Choosing moments to bound the energy of an eight-site piece of the triangular lattice in the attractive Hubbard model

The sites, with one orbital each, lie on a triangular grid:

 1   2   3
       4   5   6
             7   8

The 11 nearest-neighbour bonds are 1–2–…–8, 2–4, 3–5, 5–7 and 6–8. The Hamiltonian is H = −t Σ hᵢⱼ + U Σ nᵢ↑nᵢ↓, where hᵢⱼ = Σσ (c†ᵢσ cⱼσ + h.c.) hops along a bond. Here t = 1 and U = −2, so energies are in units of t.

E₀ is the lowest energy of this finite lattice model with eight electrons. Which of 10 families of constraints raise a lower bound on it most?

Bounds are rounded outwards (lower ones down, upper ones up). Unless stated otherwise, gaps and percentages come from the printed numbers.

The one-electron levels are −3.025, −2.089, −0.626, 0.377, 1 (twice), 1.298 and 2.065, so eight free electrons close a shell below a gap of 0.623, at a total of −10.73. With the interaction, the best determinant found gives E₀ ≤ −15.32767, and a Lanczos vector of spin 0 over 4900 determinants gives E₀ ≤ −15.67509. Their difference, 0.34742, serves as the correlation energy.

A ground state makes the matrix ⟨A†B⟩ positive semidefinite for A, B in any list of operators, and has ⟨A†(Σnᵢ − 8)⟩ = 0, so the least ⟨H⟩ under these conditions is a lower bound. The first list has 1, cᵢσ, nᵢ, nᵢ↑nᵢ↓, cᵢ↑cᵢ↓, the spins Sᵢ and their adjoints. Averaging over spin rotations and the four permutations of the sites that preserve H leaves 129 unknown moments, and the bound is −18.72654, which up to rounding is the free value plus U for four pairs. No state has the optimal moments found. They make site 3 empty, single and double with probabilities p₀ = 0.629, p₁ = 0.000 and p₂ = 0.371, for which Cauchy–Schwarz limits √(⟨h₂₃⟩² + ⟨h₃₄⟩² + ⟨h₃₅⟩²) to √(8p₁)(√p₀ + √p₂) = 0.00, yet they have √(0.884² + 1.483² + 0.632²) = 1.84.

At site 2 the equations of motion are
  [c₂↑, H] = −c₁↑ − c₃↑ − c₄↑ − 2n₂↓c₂↑,
  [n₂↓c₂↑, H] = −2n₂↓c₂↑ − (n₂↓c₁↑ − S⁻₂c₁↓ + c†₁↓c₂↑c₂↓) − (n₂↓c₃↑ − S⁻₂c₃↓ + c†₃↓c₂↑c₂↓) − (n₂↓c₄↑ − S⁻₂c₄↓ + c†₄↓c₂↑c₂↓).
They suggest some of these 10 candidates, each taken together with adjoints, spin-rotated images and i ↔ j:
- Hubbard operators: nᵢ↓cᵢ↑ on the 8 sites
- bond hops: c†ᵢσ cⱼσ′ on the 11 bonds
- charge-dressed electrons: nᵢcⱼ↑ on the 11 bonds
- pair-dressed holes: c†ⱼ↓cᵢ↑cᵢ↓ on the 11 bonds
- assisted hops: Σσ (nᵢ,−σ − ½)c†ᵢσ cⱼσ on the 11 bonds
- spin-dressed Hubbard operators: Sᶻᵢ(nⱼ↓ − ½)cⱼ↑ + S⁻ᵢ(nⱼ↑ − ½)cⱼ↓ on the 11 bonds
- distant spin dressings: Sᶻᵢcₖ↑ + S⁻ᵢcₖ↓ on the 8 pairs i, k two bonds apart
- distant pair dressings: c†ₖ↓cᵢ↑cᵢ↓ on the 8 pairs i, k two bonds apart
- three-site operators: the spin-½ parts of c†cc, one factor per site, on the 14 connected triples
- two-site density matrices: ρ ⪰ 0 on the 11 bonds

Each round tries every candidate left. The table gives the share of the remaining gap that it closes, and the best is kept. A row ends when its family is kept. We stop after six rounds. Figures for sets whose bounds aren't printed use unrounded values.

candidate | round 1 | round 2 | round 3 | round 4 | round 5 | round 6
Hubbard operators | 88%
bond hops | 86% | 36% | 5% | 35% | 37% | 16%
charge-dressed electrons | 0% | 65%
pair-dressed holes | 0% | 25% | 53% | 56%
assisted hops | 59% | 15% | 0% | 1% | 0% | 0.4%
spin-dressed Hubbard operators | 16% | 20% | 22% | 32% | 39%
distant spin dressings | 11% | 11% | 19% | 27% | 26% | 26%
distant pair dressings | 0% | 14% | 23% | 29% | 24% | 29%
three-site operators | 8% | 34% | 58%
two-site density matrices | 49% | 21% | 7% | 6% | 4% | 1%

round | added | moments | largest block | seconds for the kept set | E₀ ≥ | gap/correlation energy
1 | Hubbard operators | 178 | 12 | 0.04 | −16.04455 | 106%
2 | charge-dressed electrons | 359 | 24 | 0.09 | −15.80458 | 37%
3 | three-site operators | 1506 | 60 | 2.2 | −15.72951 | 16%
4 | pair-dressed holes | 1853 | 72 | 3.6 | −15.69909 | 6.9%
5 | spin-dressed Hubbard operators | 2584 | 84 | 9.7 | −15.68975 | 4.2%
6 | distant pair dressings | 3004 | 92 | 11 | −15.68554 | 3.0%

The charge-dressed electrons work together with the Hubbard operators: they raise the bound by under 0.001 in round 1, but by 0.23997 in round 2. Once the Hubbard operators are in, the gain from bond hops falls from 2.617 to 0.135. Leaving one family out of the final set multiplies its gap by 111 (Hubbard operators), 5.8 (charge-dressed electrons), 4.2 (three-site operators), 2.4 (pair-dressed holes), 1.74 (spin-dressed Hubbard operators) and 1.40 (distant pair dressings).

Here are some uncertified moments of the optima found, beside the symmetry-averaged trial state's.

moment | round 1 | round 2 | round 6 | trial state
⟨n₁⟩ | 1.531 | 1.628 | 1.689 | 1.699
⟨n₂⟩ | 0.954 | 0.948 | 0.934 | 0.926
⟨n₃⟩ | 0.817 | 0.734 | 0.706 | 0.705
⟨n₅⟩ | 1.118 | 1.190 | 1.223 | 1.228
⟨n₆⟩ | 0.737 | 0.667 | 0.620 | 0.613
⟨n₁↑n₁↓⟩ | 0.680 | 0.723 | 0.752 | 0.757
⟨n₂↑n₂↓⟩ | 0.310 | 0.302 | 0.280 | 0.274
⟨n₃↑n₃↓⟩ | 0.280 | 0.207 | 0.180 | 0.178
⟨n₅↑n₅↓⟩ | 0.413 | 0.430 | 0.430 | 0.431
⟨n₆↑n₆↓⟩ | 0.236 | 0.177 | 0.142 | 0.137
⟨h₁₂⟩ | 1.205 | 1.100 | 1.059 | 1.058
⟨h₂₃⟩ | 0.875 | 0.929 | 0.959 | 0.966
⟨h₃₄⟩ | 1.146 | 1.254 | 1.319 | 1.325
⟨h₃₅⟩ | 0.713 | 0.670 | 0.625 | 0.616
⟨h₅₆⟩ | 0.856 | 0.903 | 0.934 | 0.939

The mean occupations per one-electron orbital, each rounded on its own, are:

level | round 1 | round 2 | round 6 | trial state
−3.025 | 1.989 | 1.977 | 1.970 | 1.971
−2.089 | 1.978 | 1.961 | 1.960 | 1.960
−0.626 | 1.929 | 1.927 | 1.937 | 1.936
0.377 | 1.468 | 1.734 | 1.877 | 1.897
1.000 | 0.228 | 0.108 | 0.042 | 0.036
1.298 | 0.140 | 0.155 | 0.129 | 0.121
2.065 | 0.041 | 0.030 | 0.043 | 0.044

With the multipliers checked in interval arithmetic, the families kept give −15.68554 ≤ E₀ ≤ −15.67509. For other values of U, here is the bracket with the first list and Hubbard operators, and the share of it that one more family closes.

U | −8 | 1 | 2 | 4 | 8 | 16
E₀ ≤ | −35.300 | −8.649 | −6.884 | −4.770 | −2.778 | −1.467
E₀ ≥ | −36.346 | −8.914 | −7.799 | −6.229 | −4.316 | −2.542
bond hops | 18% | 56% | 39% | 36% | 32% | 27%
charge-dressed electrons | 62% | 47% | 25% | 22% | 21% | 17%
pair-dressed holes | 26% | 24% | 18% | 14% | 11% | 7%
assisted hops | 34% | 8% | 16% | 24% | 33% | 39%
spin-dressed Hubbard operators | 21% | 22% | 20% | 24% | 40% | 72%
distant spin dressings | 2% | 29% | 11% | 11% | 10% | 6%
distant pair dressings | 5% | 12% | 3% | 1% | 1% | 0.1%
three-site operators | 15% | 25% | 15% | 14% | 12% | 7%
two-site density matrices | 29% | 20% | 22% | 24% | 26% | 28%